First hole band in a continuum model of WSe₂/MoS₂ at 0°

Take a moiré period of 8.3 nm and a mass of 0.43 mₑ, rounded so that a wave p = (h, j), in reciprocal vectors 60° apart, costs 68|p|² = 68(h² + hj + j²) meV. Summing over g = (1, 0), (−1, 1), (0, −1), and with illustrative couplings, one valley's holes see −30 Σ cos(g·r + 15°). K is (1/3, 1/3). With bands E₁(k) ≤ E₂(k) ≤ …, bound the first one's width W and the gap Δ = min E₂ − max E₁.

Bounds not marked as approximate are rounded outwards (lower ones down, upper ones up), scaled squared distances up and margins down. Percentages and bounds on W and Δ come from the printed numbers.

The potential is at least −87, so H ≥ 68|p|² − 87. Using that on the waves beyond a cutoff, in the Schur complement, gives a lower matrix to set against Ritz's. At Γ and ±K, combine each wave with its turns by 120°, which takes (1, 0) to (−1, 1), and by 240°, weighted by 1, ωᵐ and ω²ᵐ, with ω = exp(2πi/3). H conserves this rotation index m, and the waves with |p|² ≤ 1/3 give these small matrices:

k | m | diagonal entry | lowest level ≤ | with more waves
Γ | 0 | 0 | 0 | [−22.49, −22.48]
Γ | 1 | – | – | [47.44, 47.45]
Γ | 2 | – | – | [47.44, 47.45]
K | 0 | 68/3 − 30 cos 15° ≈ −6.31 | −6.31 | [−18.59, −18.58]
K | 1 | 68/3 − 30 cos 135° ≈ 43.88 | 43.88 | [31.18, 31.19]
K | 2 | 68/3 − 30 cos 255° ≈ 30.431 | 30.44 | [24.69, 24.70]

Time reversal gives −K the levels of K, with m = 1 and 2 exchanged. In the whole zone |k| ≤ 1/√3, and one lower matrix serves for all levels below 49 if the omitted waves lie higher:

waves | omitted waves at least | upper − lower for E₁ and E₂ at the corners
13 | 68(√4 − 1/√3)² − 87 ≈ 51 | up to about 550
19 | 68(√7 − 1/√3)² − 87 ≈ 204 | up to about 0.22
37 | 68(√12 − 1/√3)² − 87 ≈ 480 | up to about 0.00058

The symmetry k → −k, the rotations and a mirror with complex conjugation leave 1/12 of the zone, a triangle with corners Γ = (0, 0), M = (1/2, 0) and K = (1/3, 1/3). Cut it into cells, and let μ ≤ E₁ be the lower matrix's least eigenvalue. For any point c, μ − 68|k − c|² is concave in k, so its least value at the corners bounds the whole cell. With rounded entries, four triangles give E₁ ≥ −22.93:

corners | μ there | c | 68 × squared distance to c | least difference
Γ, (1/4, 0), (1/12, 1/12) | −22.49, −20.92, −21.91 | (0.08, 0) | 0.44, 1.97, 0.50 | −22.93
(1/12, 1/12), (1/4, 0), (1/6, 1/6) | −21.91, −20.92, −20.49 | (0.11, 0.07) | 0.04, 1.00, 1.23 | −21.95
(1/6, 1/6), M, K | −20.49, −19.07, −18.59 | (0.29, 0.15) | 0.92, 2.39, 2.96 | −21.55
(1/4, 0), M, (1/6, 1/6) | −20.92, −19.07, −20.49 | (0.29, 0.06) | 0.52, 2.39, 0.92 | −21.46

From above, freeze each cell's lowest state at its centre. Its energy is convex in k, so the corners prove E₁ ≤ −16.30, as the worst cell keeps the better bound that the same test gave on a larger cell, from which it was cut:

corners | frozen state's energy there | bound kept from a larger cell
Γ, (1/4, 0), (1/6, 1/6) | −21.15, −20.45, −19.62 | –
(1/6, 1/6), (1/3, 1/12), K | −19.14, −18.99, −15.88 | −16.30 on (1/6, 1/6), M, K
(1/4, 0), M, (1/6, 1/6) | −20.26, −16.36, −19.55 | –
(1/3, 1/12), M, K | −18.70, −18.03, −16.38 | –

E₂ is bounded from below like E₁, after adding to the lower matrix a large multiple of the projector on the centre's lowest state, which has rank one. Conversely, E₁ ≤ −22.4877 at Γ, E₁ ≥ −18.5847 at K and E₂ ≤ 22.6142 at M, so Δ ≤ 41.1989 and W ≥ 3.9030. The slack is the distance to that, as a share of it. Now bisect the worst cell repeatedly, each half keeping its parent's bound if that is better. Here the corner values and distances aren't rounded.

triangles, at most | min E₁ ≥ | max E₁ ≤ | min E₂ ≥ | W ≤ | slack | time
4 | −22.91 | −16.30 | 21.14 | 6.61 | 69% | 77 ms
16 | −22.49 | −18.34 | 22.59 | 4.15 | 6.3% | 0.4 s
64 | −22.4879 | −18.5834 | 22.6135 | 3.9045 | 0.038% | 1.1 s

So 3.9030 ≤ W ≤ 3.9045 and 41.1969 ≤ Δ ≤ 41.1989 meV. The band is isolated, with Δ/W ≥ 10, and has m = 0, 0 and 0 at Γ, K and −K.

As the amplitude varies from its 30 meV, these are the lowest state's m and the least margin by which it lies below the next:

amplitude | Γ | K | −K
2 | 0, by 66 | 0, by 2.4 | 0, by 2.4
6 | 0, by 63 | 0, by 7.7 | 0, by 7.7
20 | 0, by 64 | 0, by 28 | 0, by 28
60 | 0, by 91 | 0, by 83 | 0, by 83